Casimir bounds for V₈ as a pair of butterflies linked at the bodies

All 8 sites are V⁴⁺ (s = 1/2). H = Σ J Sᵢ·Sⱼ over 12 bonds (model values, cm⁻¹):
J = 60 on 1–2, 1–5, 2–6, 5–6
J = 20 on 1–3, 1–4, 2–3, 2–4, 5–7, 5–8, 6–7, 6–8
Bound E₀, the lowest of its 256 energies, by splitting H into solvable pieces.

Bounds are rounded outwards (lower ones down, upper ones up). Gaps, the slack and its shares come from the printed numbers.

If H is a sum of pieces, E₀ is at least the sum of their lowest eigenvalues. S(A) sums the spins on the sites A, so S(A)² = Σ s(s+1) + 2Σ Sᵢ·Sⱼ. Two such spins of sizes a and b, coupled to c (written a ⊗ b → c), have S(A)·S(B) = [c(c+1) − a(a+1) − b(b+1)]/2. Images are under the 16 symmetries generated by (7 8), (3 4), (1 2)(5 6) and (1 5)(2 6)(3 7)(4 8).

Minimizing each bond, E₀ ≥ −4×60×(1/2)×(1/2 + 1) − 8×20×(1/2)×(1/2 + 1) = −300. That would need S₁·S(2,3,4,5) = −4×0.75 = −3, below its minimum −1.5.

A star is a site with some of its neighbours. A linear program shares the couplings among stars:
  20 S₁·S(2,3,4,5) ≥ −20×(1/2)×(2 + 1) = −30; likewise S₂·S(1,3,4,6), S₅·S(1,6,7,8) and S₆·S(2,5,7,8)
  10 S₁·S(2,5) ≥ −10×(1/2)×(1 + 1) = −10; likewise S₂·S(1,6), S₅·S(1,6) and S₆·S(2,5)
Pairs in several pieces get their full J: 2×20 + 2×10 = 60 on 1–2, 1–5 (and pairs equivalent by symmetry). So E₀ ≥ −4×30 − 4×10 = −160. Triangles such as S(1,2,3)² gain nothing. Bicliques such as S(1,2)·S(3,4) gain nothing.

S(A)², S(B)² and S(A)·S(B) commute, so mixed pieces are solvable too, bonded or not:
  (40/9) S(3,4,7)·S(1,2,5,6) + (15/2) S(1,2,5,6)² is least at 3/2 ⊗ 0 → 3/2: (40/9)×0 + (15/2)×0 = 0 [4 images]
  −(40/3) S₁·S(6,7) + (10/3) S(6,7)² is least at 1/2 ⊗ 1 → 3/2: −(40/3)×(1/2) + (10/3)×2 = 0 [8 images]
  −(20/3) S₁·S₆ ≥ −(20/3)×(1/2)×(1/2) = −5/3; likewise S₂·S₅
Pairs in several pieces get their full J: 4×15 = 60 on 1–2, 1–5; 20/3 + 3×40/9 = 20 on 1–3; 4×15 − 20/3 − 4×40/3 = 0 on 1–6; 3×40/9 − 40/3 = 0 on 1–7 (and pairs equivalent by symmetry). Subtract the squares' s(s+1) terms, (520/3)×(3/4) = 130. So E₀ ≥ −2×5/3 − 130 = −400/3.

Any state's mean energy bounds E₀ from above. A collinear state with 2, 5 down frustrates 1–3, 1–4, 6–7, 6–8 and gives −4×15 − 4×5 + 4×5 = −60. In a coupled state Sᵢ acts as gᵢS(A) (projection theorem), with g = 1 at first. Joining A to B adds the energy K times the product S(A)·S(B), where K = Σ J gᵢgⱼ over the bonds between them:
  Align S(1,6) to 1: g = 1/2.
  Align S(2,5) to 1: g = 1/2.
  S₄ with S₇, 1/2 ⊗ 1/2 → 0: product (0 − 0.75 − 0.75)/2 = −0.75, K = 0, energy 0.
  S(1,6) with S(2,5), 1 ⊗ 1 → 0: product (0 − 2 − 2)/2 = −2, K = 4×60×(1/2)×(1/2) = 60, energy −120.
  S₃ with S₈, 1/2 ⊗ 1/2 → 0: product (0 − 0.75 − 0.75)/2 = −0.75, K = 0, energy 0.
So E₀ ≤ −120, with S = 0.

method | certified E₀ | relative gap to −126.05
12 bonds | ≥ −300.00 | 138%
+ 48 stars | ≥ −160.00 | 27%
+ 4 triangles | ≥ −160.00 | 27%
+ 3 bicliques | ≥ −160.00 | 27%
14 pieces as above | ≥ −133.34 | 5.8%
SDP, ⟨O†O⟩ ≥ 0 for O linear in the spins (7 moments, <0.1 s) | ≥ −200.01 | 59%
SDP, O quadratic (38 moments, <0.1 s) | ≥ −126.32 | 0.21%
collinear | ≤ −60.00 | 52%
coupled | ≤ −120.00 | 4.8%
diagonalization (blocks ≤ 28, <0.1 s) | −126.06 to −126.05 | 0

Uncertified ⟨Sᵢ·Sⱼ⟩, averaged over images, in the ground state (coupled state in brackets): −0.380 (−0.500) on 1–2, −0.093 (0.000) on 1–3, −0.546 (−0.500) on 1–5. The last split's slack, −126.05 + 133.34 = 7.29, divides among its pieces by how far their means in that state (from unrounded correlations) exceed their minima:
piece | mean | minimum | share with images
−(40/3) S₁·S(6,7) + (10/3) S(6,7)² | 0.547 | 0 | 60%
(40/9) S(3,4,7)·S(1,2,5,6) + 7.5 S(1,2,5,6)² | 0.60 | 0 | 33%
−(20/3) S₁·S₆ | −1.41 | −5/3 | 7%

Diagonalization finds S = 0 for the ground state. It puts other total spins, led by 1, above −124.29, so at least 1.76 cm⁻¹ higher.